42 particles with the logarithmic repulsion −ln r in a periodic 2D cell

42 identical classical particles lie in a periodic cell of area 42, which is a 1 : √2 rectangle. They and their images interact by v(r) = −ln r, in a uniform neutralizing background. Enclose e₀, the least value of the energy per particle e.

Bounds, including those on the frustration, are rounded outwards (lower ones down, upper ones up). Gaps come from the printed bounds.

The edges are 5.45, 7.707, and the wave exp(2πik·x) with indices (n₁ n₂) has k² = q/59.397, where q = 2n₁² + n₂². Take Ewald's split v = s + w with s = ½E₁(πr²), and let a hat denote the Fourier transform. Then e = b + ½ Σ s(r) + ½ Σ m ŵ(k). The first sum is over a particle's partners and images, averaged over particles, and the second over k ≠ 0, with m = |Σ exp(2πik·x)|²/1764. The constant is b = [−ŝ(0) − w(0)]/2 = −0.68048639. Both sums are nonnegative, so e₀ ≥ −0.6805.

A Bravais lattice fits if its reciprocal basis has integer indices with determinant ±42. The best found are:
basis | q | first three r (partners) | ½ Σ s | ½ Σ m ŵ | e, at most
(3 7) (3 −7) | 67, 67 | 1.062 (4), 1.101 (2), 1.817 (2) | 0.0089920 | 0.0110729 | −0.6604214
(5 3) (4 −6) | 59, 68 | 0.997 (2), 1.07 (2), 1.182 (2) | 0.00988 | 0.01230 | −0.65830
(2 7) (6 0) | 57, 72 | 0.98 (2), 1.101 (2), 1.168 (2) | 0.01014 | 0.01266 | −0.65768
(3 6) (6 −2) | 54, 76 | 0.953 (2), 1.131 (2), 1.175 (2) | 0.01095 | 0.01381 | −0.65572
None of 304 numerical descents beats the first.

Following Delsarte and Yudin, move a function g(x) = Σ g_k cos(2πk·x)/42 from the first sum to the second. Both stay nonnegative if g lies below s summed over images and g_k ≥ −ŵ(k), and the bound rises by [g₀ − g(0)]/2. Linear programs find g, and Taylor bounds on boxes prove the inequality. Gaps are relative to the 0.0201 between b and the upper bound. Unused waves have g_k = 0, so their ½ Σ m ŵ is dropped, which is listed for the best trial on the same scale. The relaxed (dual) optimum can give an unused wave an impossible m ≤ −0.002, and the first with k² < 5.5 is named.
q up to | waves | lower bound | gap | dropped | violated | seconds
19 | 46 | −0.6788 | 91% | 55% | m(3 2) = −0.50 | 0.3
38 | 88 | −0.6736 | 66% | 55% | m(4 3) = −0.50 | 0.4
66 | 146 | −0.6717 | 56% | 55% | m(4 7) = −0.18 | 0.7
132 | 298 | −0.660590 | 0.84% | under 0.1% | m(7 6) = −0.046 | 1.2 (second of two passes)
198 | 442 | −0.6604356 | 0.071% | under 0.1% | – | 3.3
297 | 670 | −0.6604233 | 0.0095% | under 0.1% | – | 3.4
So −0.6604233 ≤ e₀ ≤ −0.6604214. The smallest gaps also reflect the solver's tolerance, which tightens from row to row.

Some waves of the best certificate, with m averaged over those related by symmetry (uncertified; 0 means zero within the solvers' tolerance):
indices | number | q | k | ŵ | ŵ + g_k | m, relaxed | m, trial
(0 1) | 2 | 1 | 0.130 | 8.97 | 8.96 | 0 | 0
(1 0) | 2 | 2 | 0.183 | 4.25 | 4.25 | 0 | 0
(1 1) | 4 | 3 | 0.225 | 2.69 | 2.68 | 0 | 0
(1 7) | 4 | 51 | 0.927 | 0.0125 | 0.00335 | 0 | 0
(5 1) | 4 | 51 | 0.927 | 0.0125 | 0.00228 | 0 | 0
(3 6) | 4 | 54 | 0.953 | 0.0101 | 0.0016 | 0 | 0
(5 2) | 4 | 54 | 0.953 | 0.0101 | 0.0011 | 0 | 0
(2 7) | 4 | 57 | 0.980 | 0.00814 | 0.00087 | 0 | 0
(4 5) | 4 | 57 | 0.980 | 0.00814 | 0.00074 | 0 | 0
(5 3) | 4 | 59 | 0.997 | 0.00707 | 0.00010 | 0 | 0
(0 8) | 2 | 64 | 1.038 | 0.00500 | 1.3×10⁻⁷ | 0 | 0
(1 8) | 4 | 66 | 1.054 | 0.00437 | 2.0×10⁻⁷ | 0 | 0
(5 4) | 4 | 66 | 1.054 | 0.00437 | 4.6×10⁻⁸ | 0 | 0
(3 7) | 4 | 67 | 1.062 | 0.00408 | 0 | 1 | 1
(4 6) | 4 | 68 | 1.070 | 0.00381 | 1.0×10⁻⁷ | 0 | 0
(2 8) | 4 | 72 | 1.101 | 0.00291 | 8.7×10⁻⁸ | 0 | 0
(6 0) | 2 | 72 | 1.101 | 0.00291 | 0 | 1 | 1
(6 1) | 4 | 73 | 1.109 | 0.00273 | 1.7×10⁻⁷ | 0 | 0
(5 5) | 4 | 75 | 1.124 | 0.00239 | 3.5×10⁻⁷ | 0 | 0
(6 2) | 4 | 76 | 1.131 | 0.00223 | 2.1×10⁻⁷ | 0 | 0

The infinite triangular crystal has e = −0.6605587. This cell provably frustrates it, by between 0.000135 and 0.000138 per particle.